The inverse-distance sum at N in triplet HON from energy bounds alone

HON lies in the yz plane, with z pointing from O to N and H on the +y side. It has O–H = 0.98 Å, O–N = 1.31 Å and ∠HON = 109°. Ĥ is the Coulomb Hamiltonian of 10 electrons (6 more are frozen) in 8 orbitals: 4a′² 5a′² 1a″² 6a′² 7a′¹ 2a″¹ of Hartree–Fock (ROHF) in cc-pVDZ, and the 2 virtual combinations closest to the STO-3G space. Its rounded integrals define a finite-basis problem, not the continuum one. Energies are in mEh, with totals counted from E(ROHF) = −129.804 Eh. The spin-averaged Fock levels are 4a′ −970 (50% on N), 5a′ −699 (64% on O), 1a″ −606 (89% on O), 6a′ −591 (53% on N), 7a′ −151 (94% on N), 2a″ −123 (89% on N), 8a′ 490 (55% on H) and 9a′ 609 (49% on N). Percentages are uncertified weights of orbitals on atoms and, below, of vectors in excitations i → a of the ROHF determinant (only the largest are listed).

ψ is the lowest of 768 ³A″ states (in Cs), and A is the inverse-distance sum at N, Σ1/r over the active electrons, with r measured from the N nucleus (in a₀⁻¹). Operators are projected on these states. Enclose ⟨A⟩ in ψ from the concavity of the lowest energy of Ĥ + λA, using a sharp floor under the second level and these trial states, found anew at each λ in fixed orbitals: configuration interaction truncated by excitation rank. Bounds are rounded outwards. Widths are taken from the printed bounds; other table entries, intermediate steps and diagnostics use unrounded values.

As exceptions, the worked example's bounds on ⟨A⟩, its δ, each λ* and ratios quoted in the text come from the printed numbers. The Ritz bound U is rounded up, and Temple's L down.

Shell by shell, ROHF gives 2×0.7487 (4a′) + 2×0.4846 (5a′) + 2×0.4285 (1a″) + 2×0.6922 (6a′) + 0.9401 (7a′) + 0.9192 (2a″) ≈ 6.567. A's spectrum lies between A₋ = 4.78 and A₊ = 8.81. With ψ as a trial state, the lowest ³A″ level of Ĥ + λ(A − 6.57) obeys E₀(λ) ≤ E₀(0) + λ(⟨A⟩ − 6.57). So ⟨A⟩ is enclosed by a Ritz bound U ≥ E₀(0) and Temple's L = E − σ²/(β − E) ≤ E₀(±λ), where E and σ are a trial state's mean energy and spread. β is the second level (at λ = 0, 86% 6a′ → 7a′) rounded down, and is proved by an untimed Cholesky factorization after lifting the lowest state. λ is in mEh per a₀⁻¹.

CISDT (453 functions) has U = −54.24. At λ = 200, L = −57.124 − 41.906²/(199 + 57.124) ≈ −63.99, so ⟨A⟩ ≥ 6.57 + (−63.99 + 54.24)/200 ≈ 6.52. At λ = −200, L = −68.859 − 53.515²/(164 + 68.859) ≈ −81.16, so ⟨A⟩ ≤ 6.57 + (−54.24 + 81.16)/200 ≈ 6.71.
λ | E | σ | β | L | ⟨A⟩
−1000 | −341.07 | 64.4 | −181 | −366.96 | ≤ 6.89
−500 | −128.23 | 62.2 | 78 | −147.02 | ≤ 6.76
−200 | −68.86 | 53.5 | 164 | −81.16 | ≤ 6.71
−100 | −59.23 | 50.4 | 181 | −69.83 | ≤ 6.73
−50 | −56.17 | 48.9 | 187 | −66.03 | ≤ 6.81
0 | −54.25 | 47.5 | 192 | −63.40 | –
50 | −53.41 | 46.0 | 195 | −61.95 | ≥ 6.41
100 | −53.64 | 44.6 | 198 | −61.55 | ≥ 6.49
200 | −57.12 | 41.9 | 199 | −63.99 | ≥ 6.52
500 | −89.42 | 34.8 | 173 | −94.03 | ≥ 6.49
1000 | −203.52 | 30.3 | −3 | −208.09 | ≥ 6.41

Summed over excited states, the uncertified curvature −E₀″(0) is χ = 2×0.0904²/342 (84% 1a″ → 2a″) + 2×0.0650²/434 (40% 5a′ → 7a′) + 2×0.153²/743 (34% 5a′ → 8a′) + 2×0.160²/808 (28% 6a′ → 9a′) + … ≈ 0.000439. If the uncertainty δ = U − L(0) = 9.16 and χ stayed constant, ±λ would give a width of 2δ/λ + χλ, which is least, 0.18, at λ* = √(18.32/0.000439) ≈ 200. Of the actual 0.19, rounding aside, about 48% comes from the errors of L, 48% from curvature and the rest from the error of U. Upper bounds E cannot replace L: doing so at λ = ±2 would claim [6.59705, 6.59793], and miss the true 6.59845.

For each trial space, trying round λ in a range set by λ*, the excitation gap and A's spread, and with the width in units of 0.0314, the distance from ROHF's 6.5671 to the uncertified true 6.5985:
trial | dimension | ms each | δ | λ* | best λ tried | lower | upper | width
ROHF | 1 | <0.1 | 490 | 1500 | 500, −200 | 4.8 | A₊ | 130
CIS | 25 | 0.3 | 460 | 1400 | ±1000 | 5.9 | 7.8 | 61
CISD | 161 | 2 | 23 | 320 | 500, −200 | 6.42 | 6.76 | 11
CISDT | 453 | 13 | 9.2 | 200 | ±200 | 6.52 | 6.71 | 6.1
CISDTQ | 699 | 46 | 0.30 | 37 | ±50 | 6.581 | 6.616 | 1.1
CISDTQ5 | 765 | 58 | 0.0041 | 4.3 | ±5 | 6.5965 | 6.6004 | 0.12

From CISDT to CISDTQ5, δ shrinks 2200-fold and the width 49-fold. The ROHF value, 6.56713, is first excluded by CISDTQ, and CISDTQ5 proves that correlation in this space raises ⟨A⟩ by 0.0293 to 0.0333 a₀⁻¹. Of the uncertified shift, 0.0314, changes of occupation (chiefly 5a′ −0.018, 1a″ −0.014, 6a′ −0.024, 8a′ +0.020 and 9a′ +0.032) supply 0.0089. The other 0.0225 is off-diagonal, A_pq times the density matrix, with its largest terms from 1a″–2a″ (2×0.166×0.0555 ≈ 0.018), 6a′–9a′ (2×0.188×(−0.0167) ≈ −0.0063) and 5a′–7a′ (2×0.113×0.0209 ≈ 0.0047).

Varying O–N, with new orbitals but λ kept near its best value above, CISDTQ5 gives:
O–N | ROHF value | β − U | δ | λ | lower | upper
1.10 Å | 6.802 | 272 | 0.0054 | ±5 | 6.8127 | 6.8170
1.31 Å | 6.567 | 247 | 0.0041 | ±5 | 6.5965 | 6.6004
1.50 Å | 6.426 | 222 | 0.0020 | ±2 | 6.4685 | 6.4715
1.80 Å | 6.256 | 168 | 0.00033 | ±2 | 6.3309 | 6.3324
2.10 Å | 6.1 | 127 | 3.7×10⁻⁵ | ±2 | 6.23042 | 6.23128

So ⟨A⟩ falls at each step from 1.10 Å to 2.10 Å.